Limits on short-range order in an alloy on the simple cubic lattice

The infinite simple cubic lattice consists of the integer points (x, y, z), with metric R² = x² + y² + z². A fraction θ of the sites hold solute atoms (n = 1), and the rest host atoms (n = 0). Each symmetry class of pairs has a mean P = ⟨nᵢnⱼ⟩ and a Warren–Cowley parameter α = (P − θ²)/(θ − θ²).

class | R² | example | pairs per site
1 | 1 | (0,0,0) to (1,0,0) | 3
2 | 2 | (0,0,0) to (1,1,0) | 6
3 | 3 | (0,0,0) to (1,1,1) | 4
5 | 5 | (0,0,0) to (2,1,0) | 12

Bound α₅ from both sides, over all arrangements with (θ, α₁, α₂, α₃) = (1/2, −0.9, 0.8, −0.7), (1/2, −0.05, −0.25, 0.05), (1/2, 0, 0.8, 0.1) or (1/4, 0.1, 0.05, 0.2).

An inequality that holds in every state of a small cluster can be averaged over all the cluster's symmetry images. That makes it a linear constraint on the moments (θ, P₁, P₂, P₃, P₅) in any configuration, periodic or not. Below, a, b, c, … are the values on a cluster's sites, in order, and brackets give the classes of their pairs. Coexisting domains of periodic structures attain any weighted mean of their moments.

For (1/2, −0.9, 0.8, −0.7), P = (1 + α)/4.
Trivially P₁ ≥ 0, so α₁ ≥ −1. Let I be solute atoms only where x + y + z ≡ 0 mod 2 (2-site cell, rock-salt order), with moments (1/2, 0, 1/2, 0, 0). Pure I attains it.
On the pair a (0,0,0), b (1,0,0) [in class 1], L₁ = ⟨b(1−a)⟩ = θ − P₁ ≥ 0.
P₁ = θ − L₁ ≤ 1/2, so α₁ ≤ 1. Let II be the pure host, with moments (0, 0, 0, 0, 0). Let III be the pure solute, with moments (1, 1, 1, 1, 1). The mixture (1/2) II + (1/2) III attains it.

Now fix α₁ = −0.9, so that P₁ = 1/40.
On the right triangle a (0,0,0), b (1,0,0), c (0,1,0) [ab, ac in class 1; bc in 2], the integer N = a+b+c has ⟨N⟩ = 3θ and ⟨N²⟩ = 3θ + 4P₁ + 2P₂, so (N−1)(N−2) ≥ 0 gives L₂ = 1 − 3θ + 2P₁ + P₂ ≥ 0.
P₂ = 3θ + L₂ − 1 − 2P₁ ≥ 9/20, so α₂ ≥ 4/5. Let IV be solute atoms only where y + z ≡ 0 mod 2 (2-site cell, space group P4/mmm), with moments (1/2, 1/6, 1/6, 1/2, 1/6). The mixture (17/20) I + (3/20) IV attains it.
On (0,0,0), (1,1,0) [in class 2], L₃ = ⟨a(1−b)⟩ = θ − P₂ ≥ 0.
P₂ = θ − L₃ ≤ 1/2, so α₂ ≤ 1. The mixture (1/40) II + (19/20) I + (1/40) III attains it.

Now fix α₂ = 0.8, so that P₁ = 1/40 and P₂ = 9/20.
On a (0,0,0), b (1,0,0), c (0,1,0), d (1,1,0), e (0,0,1) [ab, ac, ae, bd, cd in 1; ad, bc, be, ce in 2; de in 3], N = a+b+c+d+e has ⟨N⟩ = 5θ and ⟨N²⟩ = 5θ + 10P₁ + 8P₂ + 2P₃, so (N−2)(N−3) ≥ 0 gives L₄ = 3 − 10θ + 5P₁ + 4P₂ + P₃ ≥ 0.
P₃ = 10θ + L₄ − 3 − 5P₁ − 4P₂ ≥ 3/40, so α₃ ≥ −7/10. The mixture (17/20) I + (3/20) IV attains it.
On (0,0,0), (1,1,0), (0,0,1) [ac in 1; ab in 2; bc in 3], (a−b+c)(a−b+c−1) ≥ 0 gives L₅ = θ + P₁ − P₂ − P₃ ≥ 0.
P₃ = θ + P₁ − P₂ − L₅ ≤ 3/40, so α₃ ≤ −7/10. The mixture (17/20) I + (3/20) IV attains it.

Now fix α₃ = −0.7, so that P₁ = 1/40, P₂ = 9/20 and P₃ = 3/40.
On (0,0,0), (2,1,0), (1,0,1) [ac in 2; bc in 3; ab in 5], (a+b−c)(a+b−c−1) ≥ 0 gives L₆ = θ − P₂ − P₃ + P₅ ≥ 0.
P₅ = P₂ + P₃ + L₆ − θ ≥ 1/40, so α₅ ≥ −9/10. The mixture (17/20) I + (3/20) IV attains it.
On (0,0,0), (1,0,0), (2,1,0) [ab in 1; bc in 2; ac in 5], (a+b−c)(a+b−c−1) ≥ 0 gives L₇ = θ + P₁ − P₂ − P₅ ≥ 0.
P₅ = θ + P₁ − P₂ − L₇ ≤ 3/40, so α₅ ≤ −7/10. Let V be solute atoms only where 2x + 2y + z ≡ 0, 1 mod 4 (4-site cell, space group I4/mmm), with moments (1/2, 1/12, 1/3, 1/4, 1/4). The mixture (7/10) I + (3/10) V attains it. These bounds on α₅ span 10% of a lone pair's range, −1 to 1. They rule out α₅ = 0.

For (1/2, −0.05, −0.25, 0.05), P = (1 + α)/4, so P₁ = 19/80, P₂ = 3/16 and P₃ = 21/80.
On a (0,0,−1), b (0,−1,0), c (−1,0,0), d (0,0,0), e (1,1,0), f (1,0,1), g (0,1,1) [ad, bd, cd in 1; ab, ac, bc, de, df, dg, ef, eg, fg in 2; ae, bf, cg in 3; af, ag, be, bg, ce, cf in 5], N = a+b+c+d+e+f+g has ⟨N⟩ = 7θ and ⟨N²⟩ = 7θ + 6P₁ + 18P₂ + 6P₃ + 12P₅, so (N−3)(N−4) ≥ 0 gives L₈ = 2 − 7θ + P₁ + 3P₂ + P₃ + 2P₅ ≥ 0.
P₅ = (7θ + L₈ − 2 − P₁ − 3P₂ − P₃)/2 ≥ 7/32, so α₅ ≥ −1/8. Let VI be solute atoms only where 2y − z ≡ 0, 1, 4 mod 6 (6-site cell, space group Pm), with moments (1/2, 5/18, 7/36, 1/4, 5/24). Let VII be solute atoms only where z ≡ 0 mod 2 (2-site cell, space group P4/mmm), with moments (1/2, 1/3, 1/6, 0, 1/3). The mixture (7/160) I + (33/80) IV + (9/40) VI + (51/160) VII only reaches −9/80.
On the sites of L₈, N = d+e+f+g−a−b−c has ⟨N⟩ = θ and ⟨N²⟩ = 7θ − 6P₁ + 18P₂ − 6P₃ − 12P₅, so N(N−1) ≥ 0 gives L₉ = θ − P₁ + 3P₂ − P₃ − 2P₅ ≥ 0.
P₅ = (θ − P₁ + 3P₂ − P₃ − L₉)/2 ≤ 9/32, so α₅ ≤ 1/8. Let VIII be solute atoms only where 6x + 3y + 2z ≡ 0, 1, 2, 3, 5, 7 mod 12 (12-site cell, space group Fmm2), with moments (1/2, 2/9, 7/36, 1/4, 7/24). The mixture (3/320) II + (39/160) IV + (21/40) VIII + (17/80) VII + (3/320) III only reaches 23/240. These bounds on α₅ span 13% of a lone pair's range, −1 to 1.

For (1/2, 0, 0.8, 0.1), P = (1 + α)/4, so P₁ = 1/4, P₂ = 9/20 and P₃ = 11/40.
On a (0,0,0), b (1,0,0), c (1,1,0), d (2,1,0), e (1,0,1), f (2,0,1), g (0,1,1) [ab, bc, be, cd, ef in 1; ac, ae, ag, bd, bf, ce, cg, df, eg in 2; bg, cf, de in 3; ad, af, dg, fg in 5], N = a−b−c+d−e+f+g has ⟨N⟩ = θ and ⟨N²⟩ = 7θ − 2P₁ − 6P₂ − 6P₃ + 8P₅, so N(N−1) ≥ 0 gives L₁₀ = 3θ − P₁ − 3P₂ − 3P₃ + 4P₅ ≥ 0.
P₅ = (P₁ + 3P₂ + 3P₃ + L₁₀ − 3θ)/4 ≥ 37/160, so α₅ ≥ −3/40. Let IX be solute atoms only at (0,0,0), with periods (1,1,1), (1,−1,1), (−1,1,1) (4-site cell, space group Im-3m), with moments (1/4, 0, 0, 1/4, 0). Let X be solute atoms only where y − z ≡ 0, 1, 2 mod 6 (6-site cell, space group Pmmm), with moments (1/2, 7/18, 1/3, 1/3, 2/9). The mixture (23/160) II + (1/8) IX + (33/80) I + (9/80) X + (33/160) III attains it.
P₅ = θ + P₁ − P₂ − L₇ ≤ 3/10, so α₅ ≤ 1/5. Let XI be solute atoms only where x + y − z ≡ 0 mod 3 (3-site cell, space group P-3m1), with moments (1/3, 0, 1/6, 1/12, 1/6). The mixture (3/20) II + (3/10) XI + (3/10) I + (1/4) III attains it. These bounds on α₅ span 14% of a lone pair's range, −1 to 1.

For (1/4, 0.1, 0.05, 0.2), P = (1 + 3α)/16, so P₁ = 13/160, P₂ = 23/320 and P₃ = 1/10.
Trivially P₅ ≥ 0, so α₅ ≥ −1/3. Let XII be solute atoms only at (0,0,0), (3,0,0), (0,3,0), (1,1,1), (2,1,1), (1,2,1), (1,1,2), (0,0,3), with periods (2,2,2), (2,−2,2), (−2,2,2) (32-site cell, space group Im-3m), with moments (1/4, 1/8, 1/16, 1/16, 0). Let XIII be solute atoms only where y − z ≡ 0, 1 mod 5 (5-site cell, space group Cmmm), with moments (2/5, 4/15, 1/5, 1/5, 1/10). The mixture (87/1280) II + (15/64) IX + (5/8) XII + (3/256) XIII + (39/640) I only reaches −157/480.
On a cluster of 18 sites, optimized weights (not listed), checked on all 2¹⁸ states, give L₁₁ = 9θ + P₁ + 20P₂ − 8P₃ − 22P₅ ≥ 0.
P₅ = (9θ + P₁ + 20P₂ − 8P₃ − L₁₁)/22 ≤ 95/704, so α₅ ≤ 17/44. Let XIV be solute atoms only at (0,0,0), (2,1,0), (1,2,0), (1,0,1), (3,1,1), (0,2,1), (1,1,2), (0,1,3), with periods (2,2,2), (2,−2,2), (−2,2,2) (32-site cell, space group Ia-3d), with moments (1/4, 0, 1/16, 1/16, 1/8). Let XV be solute atoms only where 2x + 4y − z ≡ 0, 1, 2 mod 8 (8-site cell, space group C2/m), with moments (3/8, 1/8, 1/12, 1/8, 17/96). The mixture (111/320) II + (3/160) IX + (11/80) XIV + (3/10) XV + (63/320) VIII only reaches 167/480. These bounds on α₅ span 54% of a lone pair's range, −1/3 to 1.

The searches whose results were kept took 1 s, with candidate clusters and inequalities already listed.